Choosing moments to bound the energy of a C₁₂H₁₂ hydrocarbon with one square in the Pariser–Parr–Pople model

The molecule is C₁₂H₁₂, with the SMILES C=CC=CC1=CC(C(=C)C=C)=C1. Its 12 carbons, numbered in that order, have one π orbital each, and the 12 bonds are 1–2–…–9, 10–11, 5–12, 7–12 and 8–10. The Hamiltonian is H = −t Σ hᵢⱼ + U Σ nᵢ↑nᵢ↓ + Σ Vᵢⱼ(nᵢ − 1)(nⱼ − 1), where hᵢⱼ = Σσ (c†ᵢσ cⱼσ + h.c.) hops along a bond. Here t = 2.4 eV and U = 11.13 eV. The geometry is idealized as flat, with bonds of 1.4 Å, regular rings, radial bonds from the rings and 120° angles in the chains; 1–2–3–4, 2–3–4–5, 3–4–5–12, 6–7–8–10 and 7–8–10–11 are trans. The last sum has each pair of atoms once. At r Å apart, Vᵢⱼ is the Mataga–Nishimoto form U/(1 + Ur/14.4) rounded to 0.01 eV, which at the shortest distances gives 5.35 eV at 1.40 Å, 4.40 eV at 1.98 Å and 3.87 eV at 2.425 Å.

E₀ is the lowest energy of this finite lattice model with 12 π electrons. Which of 10 families of constraints raise a lower bound on it most cheaply?

Bounds are rounded outwards (lower ones down, upper ones up). Unless stated otherwise, gaps and percentages come from the printed numbers.

The Hückel levels are ±5.629, ±4.276, ±3.588, ±2.076, ±1.405 and 0 (twice) eV, so 12 free electrons leave an open shell, with two in the two orbitals at 0 eV, at a total of −33.95 eV. With the interaction, the best determinant found, which breaks spin symmetry with |n↑ − n↓| up to 0.75, gives E₀ ≤ −18.491 eV, and a Lanczos vector of spin 0 over 853,776 determinants gives E₀ ≤ −20.721 eV. Their difference, 2.230 eV, serves as the correlation energy.

A ground state makes the matrix ⟨A†B⟩ positive semidefinite for A, B in any list of operators, and has ⟨A†(Σnᵢ − 12)⟩ = 0, so the least ⟨H⟩ under these conditions is a lower bound. The first list has 1, cᵢσ, nᵢ, nᵢ↑nᵢ↓, cᵢ↑cᵢ↓, the spins Sᵢ and their adjoints. Averaging over spin rotations and particle–hole conjugation leaves 312 unknown moments, and the bound is −33.946 eV, which up to rounding is no better than dropping the interaction. No state has the optimal moments found. They make atom 10 empty, single and double with probabilities p₀ = 0.000, p₁ = 1.000 and p₂ = 0.000, for which Cauchy–Schwarz limits √(⟨h₈,₁₀⟩² + ⟨h₁₀,₁₁⟩²) to √(8p₁)(√p₀ + √p₂) = 0.00, yet they have √(0.811² + 1.823²) = 2.00.

At atom 5 the equations of motion are
  [c₅↑, H] = −2.4c₄↑ − 2.4c₆↑ − 2.4c₁₂↑ + 11.13n₅↓c₅↑ + φc₅↑,
  [n₅↓c₅↑, H] = 11.13n₅↓c₅↑ + φn₅↓c₅↑ − 2.4(n₅↓c₄↑ − S⁻₅c₄↓ + c†₄↓c₅↑c₅↓) − 2.4(n₅↓c₆↑ − S⁻₅c₆↓ + c†₆↓c₅↑c₅↓) − 2.4(n₅↓c₁₂↑ − S⁻₅c₁₂↓ + c†₁₂↓c₅↑c₅↓),
where φ = 5.35(n₄ − 1) + 5.35(n₆ − 1) + 5.35(n₁₂ − 1) + 4.4(n₇ − 1) + … is the potential of the other atoms.
They suggest some of these 10 candidates, each taken together with adjoints, spin-rotated images and i ↔ j:
- Hubbard operators: nᵢ↓cᵢ↑ on the 12 atoms
- bond hops: c†ᵢσ cⱼσ′ on the 12 bonds
- spin-dressed electrons: Sᶻᵢcⱼ↑ + S⁻ᵢcⱼ↓ on the 12 bonds
- pair-dressed holes: c†ⱼ↓cᵢ↑cᵢ↓ on the 12 bonds
- spin-3/2 operators: S⁺ᵢcⱼ↓ on the 12 bonds
- distant hops: c†ᵢσ cₖσ′ on the 13 pairs i, k two bonds apart
- distant pairs: cᵢσ cₖσ′ on the 13 pairs i, k two bonds apart
- two-site density matrices: ρ ⪰ 0 on the 12 bonds
- three-site density matrices: ρ ⪰ 0 on the 15 connected triples
- stationarity conditions: ⟨[H, A†B]⟩ = 0, true of any eigenstate, for A and B of the form cᵢ↑ or nᵢ↓cᵢ↑

Each round tries every candidate left. The table gives the share of the remaining gap that it closes, and in brackets the moments that it adds. Of those that close at least 2% and a third of the round's largest share, the best per added moment is kept. A row ends when its family is kept. We stop after six rounds. Figures for sets whose bounds aren't printed use unrounded values.

candidate | round 1 | round 2 | round 3 | round 4 | round 5 | round 6
Hubbard operators | 72% (96) | 63% (84)
bond hops | 78% (367) | 68% (367) | 40% (367) | 52% (352)
spin-dressed electrons | 0% (249) | 34% (237) | 39% (357)
pair-dressed holes | 42% (222) | 19% (222) | 6% (342) | 4% (576) | 13% (546) | 10% (486)
spin-3/2 operators | 0% (159) | 8% (147) | 0% (147) | 7% (102) | 1% (102) | 0% (102)
distant hops | 0% (559) | 8% (559) | 1% (533) | 6% (492) | 31% (445) | 13% (445)
distant pairs | 0% (312) | 5% (312) | 0% (286) | 4% (286) | 1% (241) | 0% (241)
two-site density matrices | 31% (12)
three-site density matrices | 67% (548) | 52% (536) | 35% (510) | 33% (435) | 35% (375)
stationarity conditions | 0% (132) | 0% (132) | 0% (132) | 0% (132) | 0% (132) | 0% (132)

round | added | moments | largest block | seconds for the kept set | E₀ ≥ | gap/correlation energy
1 | two-site density matrices | 324 | 13 | 0.1 | −29.786 | 407%
2 | Hubbard operators | 408 | 24 | 0.1 | −24.101 | 152%
3 | spin-dressed electrons | 765 | 48 | 0.3 | −22.770 | 92%
4 | bond hops | 1117 | 48 | 0.6 | −21.695 | 44%
5 | three-site density matrices | 1492 | 48 | 1.7 | −21.352 | 28%
6 | distant hops | 1937 | 48 | 4.5 | −21.273 | 25%

The spin-dressed electrons work together with the two-site density matrices: they raise the bound by under 0.001 eV in round 1, but by 3.078 eV in round 2. Once the Hubbard operators are in, the gain from bond hops falls from 6.135 eV to 1.335 eV. Leaving one family out of the final set multiplies its gap by 1.00 (two-site density matrices), 1.22 (Hubbard operators), 1.56 (spin-dressed electrons), 2.5 (bond hops), 1.22 (three-site density matrices) and 1.14 (distant hops).

Here are some uncertified moments of the optima found, beside the trial state's. Some spin correlations are left out.

moment | round 1 | round 2 | round 6 | trial state
⟨n₁↑n₁↓⟩ | 0.070 | 0.097 | 0.108 | 0.113
⟨n₂↑n₂↓⟩ | 0.070 | 0.144 | 0.147 | 0.148
⟨n₃↑n₃↓⟩ | 0.062 | 0.132 | 0.137 | 0.141
⟨n₄↑n₄↓⟩ | 0.059 | 0.142 | 0.138 | 0.147
⟨n₅↑n₅↓⟩ | 0.048 | 0.144 | 0.145 | 0.145
⟨h₁₂⟩ | 1.384 | 1.452 | 1.427 | 1.507
⟨h₂₃⟩ | 1.308 | 1.031 | 0.958 | 0.858
⟨h₃₄⟩ | 1.288 | 1.277 | 1.266 | 1.312
⟨h₄₅⟩ | 1.172 | 1.070 | 1.016 | 0.952
⟨h₅₆⟩ | 0.956 | 0.906 | 0.854 | 0.836
⟨S₁·S₂⟩ | – | – | −0.417 | −0.454
⟨S₂·S₃⟩ | – | – | −0.214 | −0.161
⟨S₃·S₄⟩ | – | – | −0.350 | −0.352
⟨S₄·S₅⟩ | – | – | −0.240 | −0.199

The mean occupations per one-electron orbital, each rounded on its own, are:

level | round 1 | round 2 | round 6 | trial state
−5.629 | 1.996 | 1.979 | 1.939 | 1.934
−4.276 | 1.980 | 1.957 | 1.921 | 1.913
−3.588 | 1.979 | 1.940 | 1.902 | 1.888
−2.076 | 1.976 | 1.849 | 1.827 | 1.804
−1.405 | 1.967 | 1.746 | 1.762 | 1.754
0.000 | 1.000 | 1.000 | 1.000 | 1.000
1.405 | 0.033 | 0.254 | 0.238 | 0.246
2.076 | 0.024 | 0.151 | 0.173 | 0.196
3.588 | 0.021 | 0.060 | 0.098 | 0.112
4.276 | 0.020 | 0.043 | 0.079 | 0.087
5.629 | 0.004 | 0.021 | 0.061 | 0.066

With the multipliers checked in interval arithmetic, the families kept give −21.273 ≤ E₀ ≤ −20.721 eV. For the plain Hubbard model on the same graph, in units of t, here is the bracket with the first list and Hubbard operators, and the share of it that one more family closes.

model | Hubbard, U = 1t | Hubbard, U = 2t | Hubbard, U = 4t
E₀ ≤ | −11.576 | −9.506 | −6.648
E₀ ≥ | −11.921 | −10.188 | −7.745
bond hops | <0.1% | 2% | 5%
spin-dressed electrons | 60% | 61% | 60%
pair-dressed holes | 7% | 7% | 6%
spin-3/2 operators | 0% | 0% | 0%
distant hops | 0% | 0% | 0%
distant pairs | 0% | 0% | 0%
two-site density matrices | 0% | 0% | 0%
three-site density matrices | 28% | 31% | 38%
stationarity conditions | 0% | 0% | 0%